Moment hierarchy for the spin-1/2 XXZ model on the bilayer trellis lattice, J = (1, 1, 1, 1), Δ = 0.5

Spins 1/2 with Pauli matrices X, Y, Z sit on the infinite bilayer trellis lattice. Its 2D cell has four sites (A1 to A4), and A1(1,0) is A1 shifted by (1,0) cells. Each cell's twelve bonds form four symmetry classes:
class 1, J₁ = 1: A1–A1(1,0), A2–A2(1,0), A3–A3(1,0), A4–A4(1,0) (in a layer, making chains)
class 2, J₂ = 1: A1–A2, A1–A2(1,0), A3–A4, A3–A4(−1,0) (in a layer, making chains)
class 3, J₃ = 1: A1–A2(0,1), A3–A4(0,−1) (in a layer, making dimers)
class 4, J₄ = 1: A1–A4, A2–A3 (rungs, making dimers)
H = Σ J (XᵢXⱼ + YᵢYⱼ + Δ ZᵢZⱼ) counts each bond once, with Δ = 0.5. Bound the ground-state energy per site, e.

Bounds and proved ranges are rounded outwards (lower ends down, upper ends up). Gaps and percentages come from the printed numbers.

Let t₁, t₂, t₃, t₄ be the means of ⟨XX + YY⟩ over each class and z₁, z₂, z₃, z₄ those of ⟨ZZ⟩ over each class. Then e = t₁ + t₂ + 0.5 t₃ + 0.5 t₄ + 0.5 z₁ + 0.5 z₂ + 0.25 z₃ + 0.25 z₄. Averaged over spin rotations about z, a bond has ⟨XX⟩ = ⟨YY⟩ = t/2. One bond splits into blocks with ZZ = −1 and 1, with levels −2.5, 1.5, 0.5. Term by term, e ≥ −3 × 2.5 = −7.5000.

Any state bounds e from above. These repeat a unit along the given cell vectors, perhaps with commuting or disjoint gates on top, so that interval arithmetic can evaluate them on the infinite lattice.
optimized unit | repeated by | e ≤
20 unentangled spins | (3,−1) (2,1) | −2.1180
20 spins with 60 commuting gates exp(−iθSᶻSᶻ), one a bond, in local axes | (3,−1) (2,1) | −2.4281
one 12-site and one 8-site cluster | (3,−1) (2,1) | −2.3242
one 12-site and one 8-site cluster joined by five 4-site gates | (3,−1) (2,1) | −2.4492

The matrix ⟨P†Q⟩ over any list of operators is positive semidefinite in every state. A ground state averaged over symmetries keeps its energy, so entries can be equated under translations and 8 point operations, and many vanish or coincide by spin symmetries and time reversal. Optimizing over the remaining entries, or moments, is a semidefinite program, whose dual certificate is verified in interval arithmetic. The list is centred on A1, with 1 included, and reach is the sum of an operator's sites' distances from the centre, in bonds. For example, with A1, A1(1,0), A2, A2(0,1) as sites 0 to 3, the matrix's real part includes
P \ Q | X₀ | X₁ | X₂ | iZ₀Y₂ | iZ₀Y₃
X₀ | 1 | (1/2)t₁ | (1/2)t₂ | (1/2)t₂ | (1/2)t₃
X₁ | (1/2)t₁ | 1 | ⟨X₁X₂⟩ | 0 | 0
X₂ | (1/2)t₂ | ⟨X₁X₂⟩ | 1 | −z₂ | 0
iZ₀Y₂ | (1/2)t₂ | 0 | −z₂ | 1 | ⟨Y₂Y₃⟩
iZ₀Y₃ | (1/2)t₃ | 0 | 0 | ⟨Y₂Y₃⟩ | 1

rung | operators added (how many) | moments | e ≥ | relative gap to −2.4492 | seconds
1 | X, Y, Z to reach 1 (21); H's own bond strings to reach 1 (18) | 22 | −3.0881 | 26% | <0.1
2 | X, Y, Z to reach 2 (66); H's own bond strings to reach 2 (27) | 109 | −3.0719 | 25% | <0.1
3 | other Pauli strings on bonds to reach 2 (54) | 141 | −2.8276 | 15% | <0.1
4 | products of spins two steps apart to reach 2 (243) | 1148 | −2.7555 | 13% | 1
5 | three-spin products to reach 2 (405) | 1148 | −2.7156 | 11% | 0.9
6 | X, Y, Z to reach 3 (141); other Pauli strings on bonds to reach 4 (252) | 4191 | −2.6544 | 8.4% | 22
Three-spin products live on connected triples.

Starting from rung 5's −2.7156, each group of operators is either dropped or extended by one shell, and the extensions' gains were used to choose rung 6:
operators | e ≥ if dropped | next reach (how many) | moments | e ≥ if extended
X, Y, Z | −2.7156 | 3 (141) | 3058 | −2.6871
H's own bond strings | −2.7156 | 3 (99) | 2165 | −2.7062
other Pauli strings on bonds | −2.7156 | 3 (198) | 2339 | −2.6756
products of spins two steps apart | −2.7619 | 3 (405) | 2335 | −2.7000
three-spin products | −2.7555 | not run | – | –
Dropping products of spins two steps apart costs most, 0.0463 or 17% of that rung's gap. Of the extensions that were run, that of other Pauli strings on bonds gains most, 0.04 or 15% of that rung's gap. Adding other Pauli strings on bonds gained 0.2443 at first, but none of that is lost by dropping them now.

Rung 6 raises the −7.5000 found by hand to −2.6544, with a separate certificate that isn't printed. So −2.6544 ≤ e ≤ −2.4492, which is 0.3312 to 0.5364 below the unentangled state's −2.1180. Diagonalizing 16 sites with periods (3,−1) (1,1) gives an uncertified −2.5196. Minimizing and maximizing a mean under rung 5 and e ≤ −2.4492 bounds it too.
symmetry-averaged mean | rung 6, uncertified | best trial state | proved range
t₁ | −0.933 | −0.821 | −1.294 to −0.192
t₂ | −0.286 | −0.293 | −0.740 to 0.099
t₃ | −1.121 | −1.083 | not run
t₄ | −1.134 | −1.122 | not run
z₁ | −0.230 | −0.160 | not run
z₂ | −0.095 | −0.070 | not run
z₃ | −0.289 | −0.228 | not run
z₄ | −0.295 | −0.247 | −0.749 to 0.223
XX on A1–A2(1,1) (2 steps) | 0.369 | not run | −0.058 to 0.574
XX on A1–A3 (2 steps) | 0.111 | not run | −0.122 to 0.323
XX on A1–A3(1,1) (3 steps) | −0.361 | not run | −0.658 to 0.291
XX on A1–A3(−1,0) (3 steps) | −0.255 | not run | not run
XX on A1–A3(2,1) (4 steps) | 0.226 | not run | not run

At other values of Δ, rung 5 and a state with commuting gates, its repeating unit and angles chosen afresh for each row, give these bounds, beside some of the rung's uncertified means:
Δ | e ≥ | e ≤ | relative gap | z₁ | z₂ | z₃ | z₄ | XX on A1–A2(1,1)
−0.1 | −2.3831 | −2.2187 | 7.4% | −0.17 | −0.04 | −0.23 | −0.23 | 0.44
0.1 | −2.4776 | −2.2774 | 8.8% | −0.20 | −0.06 | −0.25 | −0.25 | 0.42
0.3 | −2.5878 | −2.3478 | 10% | −0.22 | −0.08 | −0.28 | −0.28 | 0.40
0.7 | −2.8631 | −2.5166 | 14% | −0.29 | −0.13 | −0.37 | −0.37 | 0.34
0.9 | −3.0359 | −2.6120 | 16% | −0.35 | −0.15 | −0.44 | −0.45 | 0.29
1.3 | −3.4917 | −3.1200 | 12% | −0.53 | −0.15 | −0.63 | −0.63 | 0.18